A one-dimensional complex A₂BC with contact forces

The real line holds two bosons A of mass 2 and charge −1, one particle B of mass 3 and charge −1 and one particle C of mass 1 and charge 6. H = Σpᵢ²/2mᵢ + Σgᵢⱼδ(xᵢ − xⱼ) over six pairs (ħ = 1), with the charges' products g(AA) = 1, g(AB) = 1, g(AC) = −6 and g(BC) = −6. Is A₂BC stable, and where is the bottom E of its spectrum?

Decimal bounds, including those on the margin of stability, are rounded outwards (lower ones down, upper ones up). Percentages come from the printed bounds.

A pair of reduced mass μ has the cusp exp(−κ|x|), with κ = −μg: κ(AA) = −1 × 1 = −1, κ(AB) = −1 × 6/5 = −6/5, κ(AC) = 6 × 2/3 = 4 and κ(BC) = 6 × 3/4 = 9/2. So AC is bound at −½ × 4 × 6 = −12 and BC is bound at −½ × 9/2 × 6 = −27/2.

Hall–Post: the internal kinetic energy is the sum of the pairs' relative ones with weights (mᵢ + mⱼ)/8, and each weight divides that pair's energy. Dropping the AA and AB repulsion leaves E ≥ −2 × 12/(3/8) − (27/2)/(1/2) = −91.

Barta: E is at least the least Hψ/ψ of any positive ψ. The product ψ of the six cusps cancels every δ, and decays in each gap at the rate a = Σκ of the pairs spanning it. With vᵢ = −∂ᵢ ln ψ/mᵢ, the six orderings up to reflection have
ordering | a | v | Hψ/ψ = −Σ½mv² | probability
AABC | 9/5, 28/5, 25/2 | −9/10, −19/10, −23/10, 25/2 | −81/100 − 361/100 − 1587/200 − 625/8 = −2262/25 | 0.0498
AACB | 9/5, 28/5, 21/10 | −9/10, −19/10, 7/2, 7/10 | −81/100 − 361/100 − 49/8 − 147/200 = −282/25 | 0.2966
ABAC | 9/5, 63/10, 25/2 | −9/10, −3/2, −31/10, 25/2 | −81/100 − 27/8 − 961/100 − 625/8 = −2298/25 | 0.0443
ABCA | 9/5, 63/10, 9/5 | −9/10, −3/2, 9/2, 9/10 | −81/100 − 27/8 − 81/8 − 81/100 = −378/25 | 0.3076
ACAB | 9/5, 63/10, 21/10 | −9/10, −9/2, 21/10, 7/10 | −81/100 − 81/8 − 441/100 − 147/200 = −402/25 | 0.2637
BAAC | 21/10, 63/10, 25/2 | −7/10, −21/10, −31/10, 25/2 | −147/200 − 441/100 − 961/100 − 625/8 = −2322/25 | 0.0380
The least value, in BAAC, proves E ≥ −2322/25 = −92.8800. The probabilities go as 1/Πa, and averaging with their unrounded values gives E ≤ −138492/5689 ≤ −24.3438.

The v need not be a gradient. Squaring ∂ᵢ + mᵢvᵢ proves E ≥ −max Σ½mv² whenever the separation speeds of two neighbours, before and after their exchange, add up to at least −2g: −2 for AA, −2 for AB, 12 for AC and 12 for BC. The optimum rounds to this, with v reversed and negated in mirror images.
ordering | v | Σ½mv²
AABC | −0.34, −1.34, −1.7, 8.44 | 41.863
AACB | −2.66, −3.66, 1.77, 3.63 | 41.803
ABAC | −0.2, −0.92, −2.56, 8.24 | 41.812
ABCA | −2.24, −2.65, 3.35, 4.55 | 41.8651
ACAB | −4.52, −3.18, 3.39, 1.8 | 41.8387
BAAC | −0.16, −1.44, −2.44, 8.22 | 41.8498
In ABAC, for instance, AB has −0.72 − 1.28 = −2 with BAAC, BA has −1.64 − 0.36 = −2 with AABC and AC has 10.8 + 1.2 = 12 with ABCA. Hence E ≥ −41.8651.

For an upper bound, let the rate in a gap depend freely on the two groups that it separates: a = 4.9 for A–ABC, 5.7 for B–A₂C, 10 for C–A₂B, 8.4 for A₂–BC and 8.7 for AB–AC.
ordering | probability, rounded to sum to 1 | v | Σ½mv² | contacts Σga
AABC | 0.1217 | −2.45, −1.75, −8/15, 10 | 59.49 | 4.9 + 8.4 − 60 = −46.7
AACB | 0.2136 | −2.45, −1.75, 2.7, 1.9 | 18.13 | 4.9 − 50.4 − 34.2 = −79.7
ABAC | 0.1175 | −2.45, −19/15, −0.65, 10 | 58.83 | 4.9 + 8.7 − 60 = −46.4
ABCA | 0.2399 | −2.45, −19/15, 3.8, 2.45 | 21.63 | 4.9 − 52.2 − 29.4 = −76.7
ACAB | 0.2062 | −2.45, −3.8, 1.5, 1.9 | 20.89 | −29.4 − 52.2 + 5.7 = −75.9
BAAC | 0.1011 | −1.9, −1.5, −0.65, 10 | 58.09 | 5.7 + 8.7 − 60 = −45.6
The unrounded entries give E ≤ −33.4250, and sums of 3, 8 and 24 such functions, with identical particles told apart and then symmetrized, give −34.1817, −35.1304 and −35.4622 (0.82 s).

Against E ≤ −35.4622, relative gaps are 157% for Hall–Post, 162% for Barta and 18% for the unrounded v, whose bound is −41.8393 (10 ms). Dropping the AA repulsion lowers that to −43.619. Dropping the AB repulsion lowers that to −45.831. Uncertified, the optimum's multipliers (and the trial state) give probability 0.176 (0.227) to ABCA, 0.141 (0.193) to AACB and 0.146 (0.188) to ACAB, the trial state's three likeliest orderings, while ⟨δ⟩ is 1.41 (2.32) for AA, 1.48 (2.53) for AB, 4.71 (4.16) for AC and 5.26 (4.75) for BC.

The same bound on the fragments gives thresholds of at least −27.8578 for A + ABC, at least −25.6036 for B + A₂C, −27/2 for A₂ + BC, −12 for AB + AC and 0 for C + A₂B. So A₂BC is stable, by at least 7.6044, or about 21% of |E|.